Ising model on the pyrochlore lattice, with J₁, J₂, J₃ and Y

The infinite pyrochlore lattice has sites (0,0,0), (1,1,0), (1,0,1), (0,1,1), repeated with periods (2,2,0), (2,0,2) and (0,2,2), with metric R² = x² + y² + z². Each site has a spin σ = ±1, and H = Σ J σᵢσⱼ + Σ Y σᵢσⱼσₖσₗ, counting each pair once, with couplings labelled by symmetry class. Y acts on every image of the 4-site cluster (0,0,0), (1,1,0), (2,2,0), (1,0,1) (12 per site).

class | R² | example | pairs per site
1 | 2 | (0,0,0) to (1,1,0) | 3
2 | 6 | (0,0,0) to (2,−1,1) | 6
3 | 8 | (0,0,0) to (−2,2,0), no site at its midpoint | 3

Bound the ground-state energy per site, E₀, for (J₁, J₂, J₃, Y) = (4, −2, 1, 1), (−6, 1, −1, 1), (−3, 1, 3, −1), (5, 1, −1, −1) and (8, 1, 2, 1).

With spatial averages C = ⟨σᵢσⱼ⟩ and U = ⟨σᵢσⱼσₖσₗ⟩, the energy per site is E = 3J₁C₁ + 6J₂C₂ + 3J₃C₃ + 12YU. An inequality that holds in every state of a small cluster can be averaged over all the cluster's symmetry images. That makes it a linear constraint on these moments in any configuration, periodic or not. Below, a, b, c, … are the values on a cluster's sites, in order, and brackets give the classes of their pairs. Each step adds a constraint that the last optimum violates, and minimizes E again. The steps were picked from a wider search, with the final certificate known.

For (4, −2, 1, 1), E = 12C₁ − 12C₂ + 3C₃ + 12U. Term by term, E ≥ −39 at the moments (C₁, C₂, C₃, U) = (−1, 1, −1, −1).
On the triangle a (0,0,0), b (1,1,0), c (2,−1,1) [ab in class 1; ac, bc in 2], ⟨(a+b−c)²⟩ = 3 + 2C₁ − 4C₂ ≥ 1, as the sum is odd, so L₁ = 1 + C₁ − 2C₂ ≥ 0. It was −2 at the last optimum; now linear programming gives E ≥ −27 at (−1, 0, −1, −1).
On the equilateral triangle a (0,0,0), b (1,1,0), c (1,0,1) [all pairs in class 1], (a+b+c)² ≥ 1 gives L₂ = 1 + 3C₁ ≥ 0. It was −2; now E ≥ −23 at (−1/3, 1/3, −1, −1).
On (2,2,0), (0,1,1), (2,0,2) [ab, bc in 2; ac in 3], (a−b+c)² ≥ 1 gives L₃ = 1 − 2C₂ + C₃ ≥ 0. It was −2/3; now E ≥ −21 at (−1/3, 1/3, −1/3, −1).
On a (0,0,0), b (1,1,0), c (2,2,0), d (1,0,1), add these lines, whose means follow the arrows:
  ad + bc → 2C₁
  abcd → U
Over 2⁴ states the least sum is −1, so L₄ = 1 + 2C₁ + U ≥ 0. It was −2/3; now E ≥ −18 at (0, 1/2, 0, −1).
On the sites of L₄, add:
  −ab → −C₁
  −cd → −C₂
  abcd → U
Over 2⁴ states the least sum is −1, so L₅ = 1 − C₁ − C₂ + U ≥ 0. It was −1/2; now E ≥ −111/7 at (−1/7, 3/7, −1/7, −5/7).
On a (2,1,−1), b (0,0,0), c (1,1,0), d (2,2,0), e (0,1,1), add:
  ad + be → 2C₁
  abcd + abce + acde + bcde → 4U
Over 2⁵ states the least sum is −2, so L₆ = 1 + C₁ + 2U ≥ 0. It was −4/7; now E ≥ −13 at (−1/3, 1/3, −1/3, −1/3).
On a (0,0,0), b (1,1,0), c (2,2,0), d (1,0,1), e (0,1,1), add:
  2de + ad + ae + bd + be → 6C₁
  −(cd + ce) → −2C₂
  abcd + abce → 2U
Over 2⁵ states the least sum is −2, so L₇ = 1 + 3C₁ − C₂ + U ≥ 0. It was −2/3; now E ≥ −12 at (0, 1/2, 0, −1/2).
The certificate is E + 12 = 3L₃ + (9/4)L₅ + 3L₆ + (15/4)L₇, in which no term is negative. From above, a search of periodic cells suggests σ = +1 only at (0,0,0), (2,3,1), (3,1,2), (1,2,3), with periods (4,0,0), (0,4,0), (0,0,4) (16-site cell). Per cell 24 of 48, 24 of 96 and 24 of 48 pairs are antiparallel, which matches the optimum, so E₀ = −12.
Relative to the ordering energy (a uniformly random configuration’s energy minus this one’s), 12, the gap went 225%, 125%, 92%, 75%, 50%, 32%, 8.3%, 0, and dropping one constraint reopens it to 25% (L₃), 25% (L₆) or 8.3% (L₇). Dropping just L₅ costs nothing. For general couplings the multipliers are 3J₃ on L₃, (6Y − 3J₁ − 15J₂ − 15J₃)/4 on L₅, 3J₂ + 3J₃ + 6Y on L₆ and (3J₁ − 9J₂ − 9J₃ − 6Y)/4 on L₇. Varying J₂ alone, the proof holds for −3 ≤ J₂ ≤ −7/5.

For (−6, 1, −1, 1), E = −18C₁ + 6C₂ − 3C₃ + 12U. With L₁ to L₇, E ≥ −39 at (1, −1, 1, −1).
On (−1,−1,0), (0,0,0), (1,0,1) [ab, bc in 1; ac in 2], (a−b+c)² ≥ 1 gives L₈ = 1 − 2C₁ + C₂ ≥ 0. It was −2; now E ≥ −141/7 at (3/7, −1/7, 1, −5/7).
On the sites of L₄, add:
  −(ad + bc) → −2C₁
  abcd → U
Over 2⁴ states the least sum is −1, so L₉ = 1 − 2C₁ + U ≥ 0. It was −4/7; now E ≥ −87/5 at (1/5, −3/5, 1, −3/5).
On (2,−2,0), (0,0,0), (1,0,1) [bc in 1; ac in 2; ab in 3], (a−b+c)² ≥ 1 gives L₁₀ = 1 − C₁ + C₂ − C₃ ≥ 0. It was −4/5; now E ≥ −15 at (1/5, −3/5, 1/5, −3/5).
On a (1,1,0), b (2,2,0), c (1,0,1), d (3,2,1), e (2,0,2) [ab, ac, bd, ce in 1; ad, ae, bc, de in 2; be, cd in 3], ⟨(a−b−c+d+e)²⟩ = 5 − 8C₁ + 8C₂ − 4C₃ ≥ 1, so L₁₁ = 1 − 2C₁ + 2C₂ − C₃ ≥ 0. It was −4/5; now E ≥ −63/5 at (1/5, −3/5, −3/5, −3/5).
On the sites of L₆, add:
  ab + de → 2C₂
  abcd + abce + acde + bcde → 4U
Over 2⁵ states the least sum is −2, so L₁₂ = 1 + C₂ + 2U ≥ 0. It was −4/5, but (1/5, 1/5, 1, −3/5) still reaches −63/5.
On a (2,1,−1), b (0,0,0), c (1,1,0), d (2,2,0), e (1,0,1), f (0,1,1), add:
  −(ac + bc + cd + cf) → −4C₁
  2(acef + bcde) + abcd + abcf + acdf + bcdf → 8U
Over 2⁶ states the least sum is −4, so L₁₃ = 1 − C₁ + 2U ≥ 0. It was −2/5; now E ≥ −11 at (1/3, −1/3, −1/3, −1/3).
The certificate is E + 11 = 4L₉ + 3L₁₁ + 4L₁₃. Take σ = −1 only where y ≡ 0, 3 mod 4 (8-site cell). Per cell 8 of 24, 32 of 48 and 16 of 24 pairs are antiparallel, which matches the optimum, so E₀ = −11.
Relative to the ordering energy, 11, the gap went 255%, 83%, 58%, 36%, 15%, 15%, 0, and dropping one constraint reopens it to 15% (L₉), 18% (L₁₁) or 15% (L₁₃). For general couplings the multipliers are 4J₂ + 8J₃ − 2J₁ − 4Y on L₉, −3J₃ on L₁₁, 6J₂ + 6J₃ on L₁₂ and J₁ − 8J₂ − 10J₃ + 8Y on L₁₃. Varying J₃ alone, the proof holds for −1 ≤ J₃ ≤ −3/5.

For (−3, 1, 3, −1), E = −9C₁ + 6C₂ + 9C₃ − 12U. With L₁ to L₁₃, E ≥ −27 at (0, −1, −1, 1).
On (0,0,0), (−2,2,0), (−2,0,2) [all pairs in class 3], (a+b+c)² ≥ 1 gives L₁₄ = 1 + 3C₃ ≥ 0. It was −2; now E ≥ −20 at (1/3, −1/3, −1/3, 1).
On the sites of L₄, add:
  −ab → −C₁
  cd → C₂
  −abcd → −U
Over 2⁴ states the least sum is −1, so L₁₅ = 1 − C₁ + C₂ − U ≥ 0. It was −2/3; now E ≥ −16 at (1/3, 1/3, −1/3, 1).
On a (0,0,0), b (1,1,0), c (2,2,0), d (1,0,1), e (2,0,2), add:
  ce → C₃
  −(abcd + abde) → −2U
Over 2⁵ states the least sum is −1, so L₁₆ = 1 + C₃ − 2U ≥ 0. It was −4/3; now E ≥ −12 at (1/3, −1/3, −1/3, 1/3).
On a (0,0,0), b (1,1,0), c (2,2,0), d (1,0,1), e (0,1,1), f (2,0,2), g (0,2,2), add:
  −2(ab + ad + ae + bd + be + de) → −12C₁
  3(bf + bg + cd + ce + dg + ef) → 18C₂
  6(cf + cg + fg) → 18C₃
  −3(abcd + abce + abdf + abeg + adef + adeg) → −18U
Over 2⁷ states the least sum is −18, so L₁₇ = 3 − 2C₁ + 3C₂ + 3C₃ − 3U ≥ 0. It was −2/3; now E ≥ −23/2 at (1/2, 0, −1/3, 1/3).
The certificate is E + 23/2 = (15/4)L₈ + (5/8)L₁₄ + (39/8)L₁₆ + (3/4)L₁₇. Take σ = −1 only at (0,0,0), (1,1,0), (2,2,0), (3,3,0), (1,0,1), (0,1,1), (3,2,1), (0,3,3), with periods (2,0,2), (2,4,−2), (−2,4,2) (16-site cell). Per cell 12 of 48, 48 of 96 and 32 of 48 pairs are antiparallel, which matches the optimum, so E₀ = −23/2.
Relative to the ordering energy, 23/2, the gap went 135%, 74%, 39%, 4.3%, 0, and dropping one constraint reopens it to 8.4% (L₈), 4.3% (L₁₄), 27% (L₁₆) or 4.3% (L₁₇). As C₁ = 1/2 − (3/4)L₈ − (1/8)L₁₄ − (3/8)L₁₆ + (1/4)L₁₇, any configuration within ε of E₀ has 1/2 − (1/5)ε ≤ C₁ ≤ 1/2 + (1/3)ε.

For (5, 1, −1, −1), E = 15C₁ + 6C₂ − 3C₃ − 12U. With L₁ to L₁₇, E ≥ −22 at (−1/3, −1/3, 1, 1).
On a (2,1,−1), b (1,2,−1), c (0,0,0), d (1,1,0), e (2,2,0), f (1,0,1), g (0,1,1), add:
  2(ab + ad + ae + bd + be + cd + cf + cg + de + df + dg + fg) → 24C₁
  2(ac + af + bc + bg + ef + eg) → 12C₂
  −(abdf + abdg + acde + acdg + adeg + adfg + bcde + bcdf + bdef + bdfg + cdef + cdeg) → −12U
Over 2⁷ states the least sum is −8, so L₁₈ = 2 + 6C₁ + 3C₂ − 3U ≥ 0. It was −4; now E ≥ −66/5 at (−1/15, 7/15, 1, 1).
On the sites of L₁₀, (b+c−a)² ≥ 1 gives L₁₉ = 1 + C₁ − C₂ − C₃ ≥ 0. It was −8/15; now E ≥ −38/3 at (1/9, 1/9, 1, 1).
On a (2,1,−1), b (1,2,−1), c (0,0,0), d (1,1,0), e (2,2,0), f (1,0,1), g (0,1,1), k (2,0,2), add:
  5fg + 4(df + dg) + 2(be + cf) + ab + ae + cg → 20C₁
  2(bc + ef) + ac + af + bg + eg → 8C₂
  −4ek → −4C₃
  2bf − 2ck → 0, in a further class 3′, with R² = 8
  −(abdg + acdg + adeg + adfg + bcde + bcdf + bdef) − 2cdfk − 3cdef − 4(cdeg + cfgk) → −20U
Over 2⁸ states the least sum is −12, so L₂₀ = 3 + 5C₁ + 2C₂ − C₃ − 5U ≥ 0. It was −20/9; now E ≥ −17/2 at (−1/6, −1/6, 1, 1/6).
The certificate is E + 17/2 = (7/8)L₁₈ + (3/8)L₁₉ + (15/8)L₂₀ + (3/4)(1 − C₃). Take σ = −1 only at (1,1,0), (1,0,1), (0,1,1), (3,2,1), (2,3,1), (1,4,1), (1,3,2), (1,2,3), with periods (2,0,2), (2,4,−2), (−2,4,2) (16-site cell). Per cell 28 of 48, 56 of 96 and 0 of 48 pairs are antiparallel, which matches the optimum, so E₀ = −17/2.
Relative to the ordering energy, 17/2, the gap went 159%, 55%, 49%, 0, and dropping one constraint reopens it to 8.2% (L₁₈), 2.0% (L₁₉) or 49% (L₂₀). The simpler choice of σ = −1 only at (0,0,0), (1,0,1), (0,1,1), (0,3,3), with periods (2,0,2), (2,0,−2), (0,4,0) (8-site cell) has moments (0, −1/3, 1/3, 1/3), so the certificate's nonzero terms are L₁₉ = 1, L₂₀ = 1/3 and 1 − C₃ = 2/3, and it lies (3/8)·1 + (15/8)·(1/3) + (3/4)·(2/3) = 3/2 above the lower bound.

For (8, 1, 2, 1), E = 24C₁ + 6C₂ + 6C₃ + 12U. With L₁ to L₂₀, E ≥ −16 at (−1/3, −1/3, −1/3, −1/3).
On a (0,0,0), b (1,1,0), c (2,2,0), d (1,0,1), e (0,1,1), f (2,0,2), add:
  2ae + ab + ad + bc + be + de + df → 8C₁
  cf → C₃
  abcd + abce + abdf + adef → 4U
Over 2⁶ states the least sum is −3, so L₂₁ = 3 + 8C₁ + C₃ + 4U ≥ 0. It was −4/3; now E ≥ −13 at (−5/24, −1/2, −1/3, −1/4).
On (2,2,0), (1,0,1), (3,1,2) [all pairs in class 2], (a+b+c)² ≥ 1 gives L₂₂ = 1 + 3C₂ ≥ 0. It was −1/2; now E ≥ −12 at (−1/4, −1/3, −1/3, −1/6).
On a (2,1,−1), b (1,2,−1), c (0,0,0), d (1,1,0), e (2,2,0), f (2,−1,1), g (1,0,1), k (0,1,1), l (2,0,2), add:
  4(ad + bd + de + dg) + 3(cd + dk + fg + gl) + 2(ab + ae + be + cg + ck + gk) → 40C₁
  3(ag + eg) + 2(bc + bk) + df + dl → 12C₂
  4(af + el) → 8C₃
  4bg − (ak + ce + cl + fk) → 0, in class 3′
  3(adgk + cdeg + cdgl + dfgk) + 2(abdg + bcdg + bdeg + bdgk + cfgk + cgkl) − (acde + acdk + adek + cdek) → 20U
Over 2⁹ states the least sum is −16, so L₂₃ = 4 + 10C₁ + 3C₂ + 2C₃ + 5U ≥ 0. It was −1; now E ≥ −10 at (−1/3, 0, −1/3, 0).
The certificate is E + 10 = (1/2)L₁₄ + (1/2)L₂₁ + 2L₂₃. Take σ = −1 only at (0,0,0), (1,5,0), (1,0,1), (3,2,1), (2,3,1), (0,5,1), (0,2,2), (1,3,2), with periods (2,0,2), (2,4,−2), (−2,4,2) (16-site cell). Per cell 32 of 48, 48 of 96 and 32 of 48 pairs are antiparallel, which matches the optimum, so E₀ = −10.
Relative to the ordering energy, 10, the gap went 60%, 30%, 20%, 0, and dropping one constraint reopens it to 8.0% (L₁₄), 1.3% (L₂₁) or 20% (L₂₃). For general couplings the multipliers are 3J₁ − 24Y on L₇, (2J₃ − J₂ − 2Y)/2 on L₁₄, (38Y − 4J₁ − 5J₂)/2 on L₂₁ and J₁ + 2J₂ − 8Y on L₂₃. Varying Y alone, the proof holds for 37/38 ≤ Y ≤ 1.

The searches whose results were kept took 4 s.